The dipole moment μ_z of pyridazine from energy bounds alone

Pyridazine, C₄H₄N₂, is the planar ring N–N–CH–CH–CH–CH, numbered 1 to 6 in that order. The ring atoms lie on a circle in the yz plane, with z pointing from its centre to the middle of N1–N2 and numbers increasing from +z towards +y, and outside bonds are radial. Its bonds, and their symmetric copies, are N1–N2 = 1.32, N2–C3 = 1.33, C3–C4 = 1.40, C4–C5 = 1.39 and C–H = 1.09 Å. Ĥ is the Coulomb Hamiltonian of 6 π electrons (36 more are frozen) in 6 orbitals: π₁² π₂² π₃² of Hartree–Fock (RHF) in cc-pVDZ, and the 3 virtual π combinations closest to the STO-3G space. Its rounded integrals define a finite-basis problem, not the continuum one. Energies are in mEh, with totals counted from E(RHF) = −262.667 Eh. The Fock levels are π₁ −575 (26% each on N1 and N2), π₂ −398 (33% each on C4 and C5), π₃ −383 (32% each on C3 and C6), π₄ 180 (25% each on N1 and N2), π₅ 206 (34% each on C3 and C6) and π₆ 423 (20% each on C4 and C5). Percentages are uncertified weights of orbitals on atoms and, below, of vectors in excitations i → a of the RHF determinant (only the largest are listed).

ψ is the lowest of 92 ¹A₁ states (in C₂v), and A is the dipole moment μ_z, Σqz over all charges q, about the centre of nuclear charge (in D). Operators are projected on these states. Enclose ⟨A⟩ in ψ from the concavity of the lowest energy of Ĥ + λA, using a sharp floor under the second level and these trial states, found anew at each λ in fixed orbitals: Ritz vectors in the Hartree–Fock determinant's Krylov spaces. Bounds are rounded outwards. Widths are taken from the printed bounds; other table entries, intermediate steps and diagnostics use unrounded values.

As exceptions, the worked example's bounds on ⟨A⟩, its δ, each λ* and ratios quoted in the text come from the printed numbers. The Ritz bound U is rounded up, and Temple's L down.

Shell by shell, RHF gives −1.704 (frozen electrons) − 2×2.218 (π₁) + 2×1.881 (π₂) − 2×0.910 (π₃) ≈ −4.20. A's spectrum lies between A₋ = −25.5 and A₊ = 20. With ψ as a trial state, the lowest ¹A₁ level of Ĥ + λ(A + 4.2) obeys E₀(λ) ≤ E₀(0) + λ(⟨A⟩ + 4.2). So ⟨A⟩ is enclosed by a Ritz bound U ≥ E₀(0) and Temple's L = E − σ²/(β − E) ≤ E₀(±λ), where E and σ are a trial state's mean energy and spread. β is the second level (at λ = 0, 44% π₃ → π₄) rounded down, and is proved by an untimed Cholesky factorization after lifting the lowest state. λ is in mEh per D.

Krylov 4 (4 functions) has U = −76.44. At λ = 5, L = −77.014 − 24.275²/(166 + 77.014) ≈ −79.44, so ⟨A⟩ ≥ −4.2 + (−79.44 + 76.44)/5 ≈ −4.8. At λ = −5, L = −78.809 − 24.345²/(159 + 78.809) ≈ −81.31, so ⟨A⟩ ≤ −4.2 + (−76.44 + 81.31)/5 ≈ −3.2.
λ | E | σ | β | L | ⟨A⟩
−20 | −103.01 | 31.2 | 134 | −107.11 | ≤ −2.6
−10 | −84.04 | 25.5 | 153 | −86.79 | ≤ −3.1
−5 | −78.81 | 24.3 | 159 | −81.31 | ≤ −3.2
−2 | −77.04 | 24.1 | 162 | −79.48 | ≤ −2.6
−1 | −76.69 | 24.1 | 163 | −79.11 | ≤ −1.5
0 | −76.45 | 24.1 | 164 | −78.86 | –
1 | −76.32 | 24.1 | 164 | −78.74 | ≥ −6.5
2 | −76.32 | 24.1 | 165 | −78.73 | ≥ −5.4
5 | −77.01 | 24.3 | 166 | −79.44 | ≥ −4.8
10 | −80.58 | 25.1 | 166 | −83.15 | ≥ −4.9
20 | −96.86 | 32.3 | 159 | −100.94 | ≥ −5.5

Summed over excited states, the uncertified curvature −E₀″(0) is χ = 2×1.11²/385 (23% π₁ → π₅) + 2×4.78²/441 (43% π₂ → π₅) + … ≈ 0.118. If the uncertainty δ = U − L(0) = 2.42 and χ stayed constant, ±λ would give a width of 2δ/λ + χλ, which is least, 1.5, at λ* = √(4.84/0.118) ≈ 6.4. Of the actual 1.6, rounding aside, about 51% comes from the errors of L, 38% from curvature and the rest from the error of U.

For each trial space, trying round λ in a range set by λ*, the excitation gap and A's spread, and with the width in units of 0.180, the distance from RHF's −4.198 to the uncertified true −4.018:
trial | dimension | ms each | δ | λ* | best λ tried | lower | upper | width
RHF | 1 | <0.1 | 360 | 78 | ±20 | A₋ | A₊ | 250
Krylov 2 | 2 | <0.1 | 47 | 28 | ±20 | −8.7 | 0.9 | 53
Krylov 4 | 4 | 0.1 | 2.4 | 6.4 | ±5 | −4.8 | −3.2 | 8.9
Krylov 6 | 6 | 0.2 | 0.046 | 0.88 | ±1 | −4.13 | −3.91 | 1.2
Krylov 8 | 8 | 0.2 | 0.0030 | 0.23 | ±0.2 | −4.045 | −3.990 | 0.31

From Krylov 4 to Krylov 8, δ shrinks 800-fold and the width 29-fold. The RHF value, −4.1982, is first excluded by Krylov 6, and Krylov 8 proves that correlation in this space raises ⟨A⟩ by 0.153 to 0.209 D. ⟨A⟩ is negative, as Krylov 4 is the first to prove. Of the uncertified shift, 0.180, changes of occupation (chiefly π₁ −0.044, π₂ −0.086, π₃ −0.084, π₄ +0.096 and π₅ +0.081) supply −0.005. The other 0.185 is off-diagonal, A_pq times the density matrix, with its largest terms from π₁–π₂ (2×4.27×0.0154 ≈ 0.13), π₂–π₅ (2×3.05×0.0153 ≈ 0.093) and π₄–π₆ (2×4.54×(−0.00596) ≈ −0.054).